Rotating before bounding: the transverse-field Ising model on an open chain of four sites

Each site has a spin ½ with Pauli matrices X, Y, Z, and a string is a product of these. Enclose the lowest eigenvalue E₀ of
  (a) H = 3Z₁Z₂ + Z₂Z₃ + Z₃Z₄ − X₁ − X₂ − X₃ − 2X₄
  (b) H = 3Z₁Z₂ + 3Z₂Z₃ + 3Z₃Z₄ − 2X₁ − 2X₂ − 2X₃ − 2X₄
  (c) H = 2Z₁Z₂ + 2Z₂Z₃ + 2Z₃Z₄ − X₁ − 2X₂ − 2X₃ − X₄

Bounds, including intermediate ones, are rounded outwards (lower ones down, upper ones up). Percentages come from the rounded numbers as printed.

(a) A sum Σ aP of mutually anticommuting strings squares to Σ a², so it is at least −√(Σ a²). Splitting the terms into such groups,
  −X₂ + 3Z₁Z₂ ≥ −√(1 + 9) = −√10
  −X₃ + Z₂Z₃ ≥ −√(1 + 1) = −√2
  −2X₄ + Z₃Z₄ ≥ −√(4 + 1) = −√5
  −X₁ ≥ −1
and E₀ ≥ −1 − √2 − √5 − √10 ≥ −7.8126.

A unitary U = exp(iθG/2) keeps the spectrum but changes this bound, so G and θ can be chosen to improve it. A string P that anticommutes with G becomes U†PU = cP + i·sPG, where c = cos θ and s = sin θ. G = Z₁Y₂ with c = 0.96, s = 0.28 sends
  3Z₁Z₂ → 2.88Z₁Z₂ + 0.84X₂, Z₂Z₃ → 0.96Z₂Z₃ + 0.28Z₁X₂Z₃, −X₁ → −0.96X₁ − 0.28Y₁Y₂, −X₂ → −0.96X₂ + 0.28Z₁Z₂
and gives H′ = 3.16Z₁Z₂ − 0.12X₂ + 0.96Z₂Z₃ + 0.28Z₁X₂Z₃ + Z₃Z₄ − 0.96X₁ − 0.28Y₁Y₂ − X₃ − 2X₄.

Grouping again,
  −0.96X₁ + 3.16Z₁Z₂ + 0.28Z₁X₂Z₃ ≥ −3.315
  −0.12X₂ − 0.28Y₁Y₂ ≥ −0.305
  −X₃ + 0.96Z₂Z₃ ≥ −1.387
  −2X₄ + Z₃Z₄ ≥ −2.237
so E₀ ≥ −7.244.

For an upper bound, use the original H and start from the state with X₁ = X₂ = X₃ = X₄ = 1. Apply U in turn for
  G = Y₁Z₂, c₁ = 3/5, s₁ = −4/5
  G = Z₂Y₃, c₂ = 4/5, s₂ = −3/5
  G = Z₃Y₄, c₃ = 12/13, s₃ = −5/13
Only products of the fixed strings have nonzero means in the starting state, so ⟨Z₁Z₂⟩ = s₁ = −4/5, ⟨Z₂Z₃⟩ = s₂ = −3/5, ⟨Z₃Z₄⟩ = s₃ = −5/13, ⟨X₁⟩ = c₁ = 3/5, ⟨X₂⟩ = c₁c₂ = 12/25, ⟨X₃⟩ = c₂c₃ = 48/65, ⟨X₄⟩ = c₃ = 12/13. This gives ⟨H⟩ = 3·(−4/5) − 3/5 − 5/13 − 3/5 − 12/25 − 48/65 − 2·(12/13) = −2291/325 ≤ −7.0492.

Hence −7.244 ≤ E₀ ≤ −7.0492, a gap of 2.8% of the trial energy's depth below the spectrum's mean (at 0). Numerically (uncertified) E₀ ≈ −7.1090, so the lower bound has 69% of the slack.

(b) Grouping the terms,
  −2X₂ + 3Z₁Z₂ ≥ −√(4 + 9) = −√13
  −2X₃ + 3Z₂Z₃ ≥ −√(4 + 9) = −√13
  −2X₄ + 3Z₃Z₄ ≥ −√(4 + 9) = −√13
  −2X₁ ≥ −2
and E₀ ≥ −2 − 3√13 ≥ −12.8167.

G = Y₂Z₃ with c = 0.6, s = −0.8 sends
  3Z₁Z₂ → 1.8Z₁Z₂ − 2.4Z₁X₂Z₃, 3Z₂Z₃ → 1.8Z₂Z₃ − 2.4X₂, −2X₂ → −1.2X₂ − 1.6Z₂Z₃, −2X₃ → −1.2X₃ + 1.6Y₂Y₃
and gives H′ = 1.8Z₁Z₂ − 2.4Z₁X₂Z₃ + 0.2Z₂Z₃ − 3.6X₂ + 3Z₃Z₄ − 2X₁ − 1.2X₃ + 1.6Y₂Y₃ − 2X₄.
G = Y₃Z₄ with c = 0.96, s = 0.28 sends
  −2.4Z₁X₂Z₃ → −2.304Z₁X₂Z₃ − 0.672Z₁X₂X₃Z₄, 0.2Z₂Z₃ → 0.192Z₂Z₃ + 0.056Z₂X₃Z₄, 3Z₃Z₄ → 2.88Z₃Z₄ + 0.84X₃, −1.2X₃ → −1.152X₃ + 0.336Z₃Z₄, −2X₄ → −1.92X₄ − 0.56Y₃Y₄
and gives H″ = 1.8Z₁Z₂ − 2.304Z₁X₂Z₃ − 0.672Z₁X₂X₃Z₄ + 0.192Z₂Z₃ + 0.056Z₂X₃Z₄ − 3.6X₂ + 3.216Z₃Z₄ − 0.312X₃ − 2X₁ + 1.6Y₂Y₃ − 1.92X₄ − 0.56Y₃Y₄.

Grouping again,
  −2X₁ − 2.304Z₁X₂Z₃ ≥ −3.051
  −3.6X₂ + 1.8Z₁Z₂ + 1.6Y₂Y₃ ≥ −4.332
  −0.312X₃ + 0.192Z₂Z₃ − 0.56Y₃Y₄ ≥ −0.67
  −1.92X₄ − 0.672Z₁X₂X₃Z₄ + 0.056Z₂X₃Z₄ + 3.216Z₃Z₄ ≥ −3.806
so E₀ ≥ −11.859.

For an upper bound, use the original H and start from the state with X₁ = X₂ = X₃ = X₄ = 1. Apply U in turn for
  G = Z₂Y₃, c₁ = 4/5, s₁ = −3/5
  G = Z₃Y₄, c₂ = 4/5, s₂ = −3/5
  G = Y₁Z₂, c₃ = 4/5, s₃ = −3/5
Then ⟨Z₁Z₂⟩ = s₃ = −3/5, ⟨Z₂Z₃⟩ = s₁ = −3/5, ⟨Z₃Z₄⟩ = s₂ = −3/5, ⟨X₁⟩ = c₃ = 4/5, ⟨X₂⟩ = c₁c₃ = 16/25, ⟨X₃⟩ = c₁c₂ = 16/25, ⟨X₄⟩ = c₂ = 4/5. This gives ⟨H⟩ = 3·(−3/5) + 3·(−3/5) + 3·(−3/5) − 2·(4/5) − 2·(16/25) − 2·(16/25) − 2·(4/5) = −11.16.

Hence −11.859 ≤ E₀ ≤ −11.16, a gap of 6.3% of the trial energy's depth below the spectrum's mean (at 0). Numerically E₀ ≈ −11.3660, so the lower bound has 71% of the slack.

(c) Grouping the terms,
  −2X₂ + 2Z₁Z₂ ≥ −√(4 + 4) = −2√2
  −2X₃ + 2Z₂Z₃ ≥ −√(4 + 4) = −2√2
  −X₄ + 2Z₃Z₄ ≥ −√(1 + 4) = −√5
  −X₁ ≥ −1
and E₀ ≥ −1 − 4√2 − √5 ≥ −8.8930.

G = Z₁Y₂ with c = 0.6, s = 0.8 sends
  2Z₁Z₂ → 1.2Z₁Z₂ + 1.6X₂, 2Z₂Z₃ → 1.2Z₂Z₃ + 1.6Z₁X₂Z₃, −X₁ → −0.6X₁ − 0.8Y₁Y₂, −2X₂ → −1.2X₂ + 1.6Z₁Z₂
and gives H′ = 2.8Z₁Z₂ + 0.4X₂ + 1.2Z₂Z₃ + 1.6Z₁X₂Z₃ + 2Z₃Z₄ − 0.6X₁ − 0.8Y₁Y₂ − 2X₃ − X₄.
G = Y₃Z₄ with c = 0.6, s = −0.8 sends
  1.2Z₂Z₃ → 0.72Z₂Z₃ − 0.96Z₂X₃Z₄, 1.6Z₁X₂Z₃ → 0.96Z₁X₂Z₃ − 1.28Z₁X₂X₃Z₄, 2Z₃Z₄ → 1.2Z₃Z₄ − 1.6X₃, −2X₃ → −1.2X₃ − 1.6Z₃Z₄, −X₄ → −0.6X₄ + 0.8Y₃Y₄
and gives H″ = 2.8Z₁Z₂ + 0.4X₂ + 0.72Z₂Z₃ − 0.96Z₂X₃Z₄ + 0.96Z₁X₂Z₃ − 1.28Z₁X₂X₃Z₄ − 0.4Z₃Z₄ − 2.8X₃ − 0.6X₁ − 0.8Y₁Y₂ − 0.6X₄ + 0.8Y₃Y₄.

Grouping again,
  −0.6X₁ + 2.8Z₁Z₂ + 0.96Z₁X₂Z₃ − 1.28Z₁X₂X₃Z₄ ≥ −3.281
  0.4X₂ − 0.8Y₁Y₂ − 0.96Z₂X₃Z₄ ≥ −1.313
  −2.8X₃ + 0.72Z₂Z₃ + 0.8Y₃Y₄ ≥ −3
  −0.6X₄ − 0.4Z₃Z₄ ≥ −0.722
so E₀ ≥ −8.316.

For an upper bound, use the original H and take these blocks side by side (unnormalized, with Z = 1 on ↑):
  |↑↑⟩ + |↑↓⟩ + 4|↓↑⟩ + |↓↓⟩ on sites 1 and 2, with ⟨X₁⟩ = ⟨X₂⟩ = 10/19, ⟨Z₂⟩ = 15/19, ⟨Z₁Z₂⟩ = −15/19
  |↑↑⟩ + |↑↓⟩ + 4|↓↑⟩ + |↓↓⟩ on sites 3 and 4, with ⟨X₃⟩ = ⟨X₄⟩ = 10/19, ⟨Z₃⟩ = ⟨Z₃Z₄⟩ = −15/19
A term's mean is the product of its parts' means in the blocks. This gives ⟨H⟩ = 2·(−15/19) + 2·(15/19)·(−15/19) + 2·(−15/19) − 10/19 − 2·(10/19) − 2·(10/19) − 10/19 = −2730/361 ≤ −7.5623.

Hence −8.316 ≤ E₀ ≤ −7.5623, a gap of 10% of the trial energy's depth below the spectrum's mean (at 0). Numerically E₀ ≈ −7.9053, so the lower bound has 54% of the slack.